Exactly solvable pieces for the SU(3) Heisenberg model on the fluorite net

SU(3) spins, each with three colours, sit on the infinite fluorite net (eight- and four-coordinated sites). Its 3D cell has three sites (A, B1, B2), and B1(1,0,0) is B1 shifted by (1,0,0) cells. Each cell's eight bonds are equivalent, with J = 1: A–B1, A–B1(1,0,0), A–B1(0,1,0), A–B1(0,0,−1), A–B2, A–B2(0,1,0), A–B2(−1,1,0), A–B2(0,1,1).
H = Σ J Pᵢⱼ counts each bond once, and Pᵢⱼ swaps two sites' colours. Bound the ground-state energy per site, e.

Decimal bounds are rounded outwards (lower ones down, upper ones up). Gaps and percentages come from the printed numbers.

Let p be the mean of ⟨P⟩ over the bonds. There are 8/3 bonds per site, so e = (8/3)p. An operator inequality on a small piece, averaged over its symmetry copies, constrains p in any state. Minimizing e under such constraints gives a lower bound. A piece's sites are numbered as listed. The sum C of all swaps within a set equals Σ (column − row) over the boxes of its Young diagram, which has at most three rows, and subsets' diagrams combine by the Littlewood–Richardson rule. Diagrams are given by row lengths, in the order of the C terms.

Single bonds allow −1 ≤ p ≤ 1, so e ≥ −8/3, with the optimum p = −1.

Stars.
(a) On the eight-arm star {A, B1, B2, B1(1,0,0), B1(0,1,0), B1(0,0,−1), B2(0,1,0), B2(−1,1,0), B2(0,1,1)}, P₁₂+P₁₃+P₁₄+P₁₅+P₁₆+P₁₇+P₁₈+P₁₉ = C(1…9) − C(2…9) has minimum −2, at [4,4,1] [4,4] (C = 6, 8), [5,3,1] [5,3] (C = 8, 10), [6,2,1] [6,2] (C = 12, 14) and others, and next −1. Its eight bonds give 8p ≥ −2, which the last optimum's −8 violates.
By (a), e = (1/3)(8p) ≥ −2/3, now at p = −1/4.

Complete multipartite pieces.
(b) On the square {A, A(1,0,0), B1(1,0,0), B2(0,1,0)} (opposite corners first), P₁₃+P₁₄+P₂₃+P₂₄ = C(1…4) − C(3,4) − C(1,2) has minimum −2, at [2,1,1] [2] [1,1] (C = −2, 1, −1) and [2,2] [2] [2] (C = 0, 1, 1), up to swapping like groups of sites, and next 0, for example at [2,1,1] [1,1] [1,1] (C = −2, −1, −1). Its four bonds give 4p ≥ −2, which the last optimum's −1 satisfies.
They gain nothing, as p = −1/4 still satisfies the one inequality kept for these pieces.

Trial states give upper bounds.
A group of n sites, antisymmetrized in n colours, has P = −1 inside. Between groups of n and m sites with s colours in common, ⟨P⟩ = s/(nm).
Colour {A, B1(0,0,−1)} with 1,2, {B1} with 3, {B2} with 3, {A(0,0,1), B2(0,1,2)} with 1,2, {B1(0,0,1), A(0,0,2)} with 1,3 and {B2(0,0,1)} with 3, and repeat by (1,1,3), (1,0,0) and (0,1,0). Then p = (3 × (−1) + 11 × 0 + 9 × 1/4 + 1/2)/24 = −1/96, so e ≤ −1/36 < −0.0277.
Colour {A, B1, B2(−1,1,0)} with 1,2,3, and repeat in every cell. Then p = (2 × (−1) + 6 × 1/3)/8 = 0, so e ≤ 0.
Random colours have e = 8/9, and the first state gains 11/12 on that.

Each row keeps the pieces above it, except in the last column. Gaps run from the exact fractions above to the −1/36 of the first state, relative to that gain.
pieces added | inequalities kept for these pieces (the strongest for each left side) | e ≥ | gap | e ≥ from these and single bonds
single bonds | 2 | −2.6667 | 288% | −2.6667
stars | 1 | −0.6667 | 70% | −0.6667
complete multipartite pieces | 1 | −0.6667 | 70% | −1.3334
The last column also rests on:
  for complete multipartite pieces, e = (2/3)(4p) ≥ −4/3

So −0.6667 ≤ e ≤ −0.0277.

With unweighted pieces alone, the bound depends on the number of colours as follows:
colours | inequalities that decide | e ≥
2 | 8p ≥ −1 (eight-arm star) | −1/3
3 | 8p ≥ −2 (eight-arm star) | −2/3
4 | 8p ≥ −3 (eight-arm star) | −1
5 | 8p ≥ −4 (eight-arm star) | −4/3
6 | 8p ≥ −5 (eight-arm star) | −5/3
8 | 8p ≥ −7 (eight-arm star) | −7/3